Four electrons on a sphere

Four electrons move on a continuous sphere of radius R = 3 bohr. In units of R and ħ²/mR², and with angular momenta l, H = Σ½lᵢ² + ΣV over six pairs, with V = 3/r along the chord r. E is the lowest level of symmetry ³F°.

Bounds are rounded outwards (lower ones down, upper ones up). Gaps come from the printed numbers.

Shells l = 0, 1, 2, 3, … have energies 0, 1, 3, 6, … This symmetry first occurs in the configuration s²pd, and has 1, 2, 4, 4, 1, 5, 13, … multiplets at kinetic energies 4, 6, 7, 8, 9, 10, 11, … So r ≤ 2 gives E ≥ 4 + 6 × 1.5 = 13.

In Legendre polynomials 1/r = ΣPₖ and r = 4/3 − (4/5)P₁ − (4/21)P₂ − (4/45)P₃ − … By exchange symmetry and angular momentum J, that state and the first of some other symmetries have these numbers of pairs.
pair | J | ⟨1/r⟩ = ⟨P₀⟩ + ⟨P₁⟩ + … | ⟨r⟩ | ³F° | ¹F° | ⁵Fᵉ | ³D°
s², symmetric | 0 | 1 | 4/3 | 1 | 1 | 0 | 0
sp, antisymmetric | 1 | 1 − 1/3 = 2/3 | 8/5 | 3/2 | 3/2 | 2 | 5/2
sp, symmetric | 1 | 1 + 1/3 = 4/3 | 16/15 | 1/2 | 1/2 | 0 | 1/2
sd, antisymmetric | 2 | 1 + 0 − 1/5 = 4/5 | 48/35 | 3/2 | 3/2 | 1 | 0
sd, symmetric | 2 | 1 + 0 + 1/5 = 6/5 | 136/105 | 1/2 | 1/2 | 0 | 0
p², antisymmetric | 1 | 1 + 0 − 1/5 = 4/5 | 48/35 | 0 | 0 | 1 | 3/2
p², symmetric | 2 | 1 + 0 + 1/25 = 26/25 | 232/175 | 0 | 0 | 0 | 3/2
pd, antisymmetric | 2 | 1 + 1/5 − 1/5 − 3/35 = 32/35 | 128/105 | 0 | 0 | 2/3 | 0
pd, antisymmetric | 3 | 1 − 2/5 + 2/35 − 3/245 = 158/245 | 1208/735 | 1 | 0 | 4/3 | 0
pd, symmetric | 3 | 1 + 2/5 + 2/35 + 3/245 = 72/49 | 736/735 | 0 | 1 | 0 | 0
For ³F°, first order is 4 + 3 × (1.0000 + 1.0000 + 0.6667 + 1.2000 + 0.6000 + 0.6449), so E ≤ 19.335. Bazley's V ≥ Π(ΠV⁻¹Π)⁻¹Π, with Π projecting on this configuration, puts 1/⟨r⟩ for ⟨1/r⟩, giving 4 + 3 × (0.7500 + 0.9375 + 0.4688 + 1.0938 + 0.3860 + 0.6084) ≈ 16.734, but the untouched levels start at 6, so only that much is proved.

Projecting V + c on all products under a kinetic cut leaves the others above cut − 6c. For example 1/(V + 1.5) ≈ 0.258 − 0.106P₁ − 0.0457P₂ − 0.0249P₃ − … Against Rayleigh–Ritz there, relative to the Coulomb shift 13.7:
cut | multiplets | c | lower | upper | gap | time
7 | 3 | 0 | 7.000 | 18.771 | 86% | 20 ms
8 | 7 | 0 | 8.000 | 18.152 | 74% | 50 ms
11 | 17 | 0 | 11.000 | 17.887 | 50% | 70 ms
16 | 60 | 0 | 16.000 | 17.701 | 12% | 0.26 s
21 | 140 | 0.5 | 17.577 | 17.663 | 0.63% | 0.55 s
27 | 304 | 1.5 | 17.595 | 17.653 | 0.42% | 2.6 s
At the last cut c = 0 would give 17.587. Altogether 17.595 ≤ E ≤ 17.653. In the trial state's main configurations, the projected (and trial) state has weight 0.789 (0.764) in s²pd, 0.087 (0.092) in p³d, 0.069 (0.080) in spd², 0.033 (0.036) in sp²f and 0.006 (0.007) in p²df, and its pairs average P₁ ≈ −0.212 (−0.214), P₂ ≈ −0.075 (−0.079) and P₃ ≈ 0.002 (0.0003).

The same method encloses those other symmetries' lowest levels.
symmetry | first in | first order | lowest level | against E
¹F° | s²pd | 4 + 3 × (1.0000 + 1.0000 + 0.6667 + 1.2000 + 0.6000 + 1.4694) ≈ 21.808 | [19.03, 19.20] | 1.377 to 1.605 above
⁵Fᵉ | sp²d | 5 + 3 × (1.3333 + 0.8000 + 0.8000 + 0.6095 + 0.8599) ≈ 18.208 | [17.851, 17.867] | 0.198 to 0.272 above
³D° | sp³ | 3 + 3 × (1.6667 + 0.6667 + 1.2000 + 1.5600) ≈ 18.280 | [16.461, 16.521] | 1.074 to 1.192 below